A nuclear rotor with two frozen quasiparticles at spin 21: bounds from sums of squares

A rigid core with rotational constants a_k = 6, 2, 1 carries a fixed angular momentum j = (11/2, 0, 11/2). Its energy is Σ a_k (S_k − j_k)², less the constant 211.75. On the 43 states of S = 21, with [S_x, S_y] = iS_z,
H = 6 S_x² + 2 S_y² + S_z² − 66 S_x − 11 S_z.
Bound the lowest eigenvalue E.

Bounds are rounded outwards (lower ones down, upper ones up). Gaps and percentages come from the printed numbers, unless stated otherwise.

A coherent state along the unit vector n has ⟨S_x²⟩ = 430.5 n_x² + 10.5, so ⟨H⟩ = 2583 n_x² + 861 n_y² + 430.5 n_z² − 1386 n_x − 231 n_z + 94.5. At n = (0.3, 0, √0.91), E ≤ 82.6. At the unrounded minimum the curvatures of ⟨H⟩/S are 52.55 and 197.5, so harmonic fluctuations would lower its 82.51 by (√197.5 − √52.55)²/4, to 70.94 (uncertified). With m the projection on the unrounded best n, the states m = 20 and 19 lie 125 and 245 above m = 21, and |⟨21|H|19⟩| ≈ 51.9. Mixing m ≥ 19 gives E ≤ 71.96, m ≥ 17 gives E ≤ 70.59 and m ≥ 13 gives E ≤ 70.36.

Berezin–Lieb. H is an integral over coherent-state projectors, which resolve the identity, of a function found by S_x → 22 n_x and S_x² → 22·22.5 n_x² − 11. So E is at least that function's minimum on the sphere. The function is 2970 n_x² + 990 n_y² + 495 n_z² − 1452 n_x − 242 n_z − 99. Adding −371.25 (n² − 1) and completing squares, E ≥ −99 + 371.25 − 726²/2598.75 − 121²/123.75 ≥ −48.9.

Real squares. Adding −0.73 times the Casimir S_x² + S_y² + S_z² = 462 gives H − 337.26 = 5.27 S_x² + 1.27 S_y² + 0.27 S_z² − 66 S_x − 11 S_z. Completing each square, E ≥ 337.26 − 33²/5.27 − 5.5²/0.27 ≥ 18.5. Equality would need the sharp values S_x ≈ 6.26, S_y = 0 and S_z ≈ 20.4, against ΔS_x ΔS_y ≥ |⟨S_z⟩|/2 ≈ 10.2.

Complex squares are positive too, and bring in the commutators:
A = 5.213 S_x + 2.51 iS_y − 32.985, A†A = 27.175369 S_x² + 6.3001 S_y² − 343.90161 S_x − 13.08463 S_z + 1088.010225,
B = 0.213 S_z − 0.03 iS_y − 4.245, B†B = 0.0009 S_y² + 0.045369 S_z² − 0.00639 S_x − 1.80837 S_z + 18.020025.
With −0.787 times the Casimir,
H − 363.594 = 5.213 S_x² + 1.213 S_y² + 0.213 S_z² − 66 S_x − 11 S_z = A†A/5.213 + B†B/0.213 + r S_y² − 32.985²/5.213 − 4.245²/0.213,
where r = 1.213 − 2.51²/5.213 − 0.03²/0.213 ≈ 0.00024 > 0. So E ≥ 363.594 − 32.985²/5.213 − 4.245²/0.213 ≥ 70.281.

Diagonalization gives E ≤ 70.3531, which is about 12.2 below the best coherent state's 82.51. Gaps are shares of that 12.2. The ground state's unrounded moments give ⟨A†A/5.213⟩ ≈ 0.00084, ⟨B†B/0.213⟩ ≈ 0.065 and ⟨r S_y²⟩ ≈ 0.0049. The harmonic estimate is too high by 4.8%. The best sums of squares of polynomials of degree d in the spin give these bounds, beside the (uncertified) moments of their dual solutions. Each row has its own certificate, which isn't printed, so d = 1 can beat the rounded squares above.
d | operators | E ≥ | gap | ⟨S_x²⟩ | ⟨S_y²⟩ | ⟨S_z²⟩ | ⟨S_x⟩ | ⟨S_z⟩ | time
1 | 4 | 70.2877 | 0.54% | 44.82 | 20.67 | 396.51 | 6.33 | 19.90 | 30 ms
2 | 9 | 70.3530 | 0.00082% | 44.84 | 20.57 | 396.59 | 6.33 | 19.89 | 50 ms
exact | – | 70.3530 | – | 44.84 | 20.57 | 396.59 | 6.33 | 19.89 | –

For other spins, with the linear terms multiplied by S/21, the energy, that scale and each method's gap are below. The row S = 21 uses the figures above, and the others unrounded ones.
S | E ≤ | scale | Berezin–Lieb | real squares | d = 1 | d = 2
5 | 16.0 | 3.06 | 1000% | 393% | 0.52% | 0.027%
21/2 | 34.3 | 6.17 | 990% | 416% | 0.85% | ≤0.01%
21 | 70.4 | 12.2 | 977% | 425% | 0.54% | 0.00082%
42 | 147.6 | 24.2 | 975% | 430% | 0.30% | ≤0.01%
84 | 321.6 | 48.1 | 972% | 433% | 0.15% | ≤0.01%